Temple and Schur bounds for V₅ as an open chain of 5

All 5 sites are V⁴⁺ (s = 1/2). H = Σ J Sᵢ·Sⱼ over 4 bonds (model values, cm⁻¹):
J = 120 on 1–2, 2–3, 3–4, 4–5
Bound E(S), the lowest energy of total spin S, and find the ground state's spin.

Bounds are rounded outwards (lower ones down, upper ones up), and the terms of Schur's sum are rounded up. Errors and differences come from the printed numbers.

With S(…) summing spins, H is H₀ = 120 S(1,3)·S₂ + 120 S₄·S₅ plus V = 120 S₃·S₄. If S(1,3), S(1,2,3) and S(4,5) have spins a, b and c, H₀ has Kambe's levels ε = −60 a(a+1) + 60 b(b+1) + 60 c(c+1) − 135. Also 120 S₃·S₄ ≥ −120×(1/2)×(1/2 + 1) = −90.

By Weyl, a sector's nth level is at least its nth ε − 90; ρ is this bound for n = 2. Its first Kambe state has ⟨H⟩ = η ≥ E, where each bond of V adds J × projection factors × the dot product of the groups it joins. V's squared elements w to other states follow from 6j symbols, and only nonzero ones are listed. Temple gives E ≥ η − Σw/(ρ − η) if η < ρ. The Schur complement gives E ≥ L if L < ρ and Σ w/(ε − 90 − L) ≤ η − L.

S = 1/2, 5 multiplets: (a, b, c) = (1, 1/2, 0) at ε = −210, (0, 1/2, 0) at −90, (1, 1/2, 1) at −90, (0, 1/2, 1) at 30, …
  η = −210 + 0 = −210, and ρ = −180.
  To (1, 1/2, 1) at −90: w = 120²×1/12 = 1200
  To (0, 1/2, 1) at 30: w = 120²×1/16 = 900
  To (1, 3/2, 1) at 90: w = 120²×1/24 = 600
  Temple: E ≥ −210 − 2700/30 ≥ −300.0.
  Schur: L = −238.2 works, as 1200/58.2 + 900/178.2 + 600/238.2 ≤ 20.62 + 5.06 + 2.52 = 28.2 ≤ 28.2.

S = 3/2, 4 multiplets: (a, b, c) = (1, 1/2, 1) at ε = −90, (1, 3/2, 0) at −30, (0, 1/2, 1) at 30, (1, 3/2, 1) at 90.
  η = −90 + 120×(2/3)×(1/2)×(1/2) = −70, and ρ = −120.
  To (1, 3/2, 0) at −30: w = 120²×1/48 = 300
  To (0, 1/2, 1) at 30: w = 120²×1/48 = 300
  To (1, 3/2, 1) at 90: w = 120²×5/144 = 500
  Temple fails, as η ≥ ρ.
  Schur: L = −126.3 works, as 300/6.3 + 300/66.3 + 500/126.3 ≤ 47.62 + 4.53 + 3.96 = 56.11 ≤ 56.3.

Diagonalization certifies −231.35 ≤ E(1/2) ≤ −231.34. Errors from that upper end, relative to η − E ≈ −210 + 231.34 = 21.34, with Schur and Ritz keeping the lowest Kambe states exactly:
  Weyl: ≥ −300 (322%)
  Temple: ≥ −300.0 (322%)
  1 state: ≥ −238.2 (32%), ≤ −210 (100%)
  3 states: ≥ −234.3 (14%), ≤ −223.7 (36%)
  4 states: ≥ −231.57 (1.1%), ≤ −230.1 (5.8%)
With the true second level, about −144.85, in place of ρ, Temple's formula would give −210 − 2700/65.15 ≈ −251.4, an error of 94%.

For other spins Weyl gives E(5/2) ≥ 0 from (1, 3/2, 1). So S = 1/2 is lowest, by between −126.3 + 231.34 = 105.04 and −70 + 231.35 = 161.35 cm⁻¹.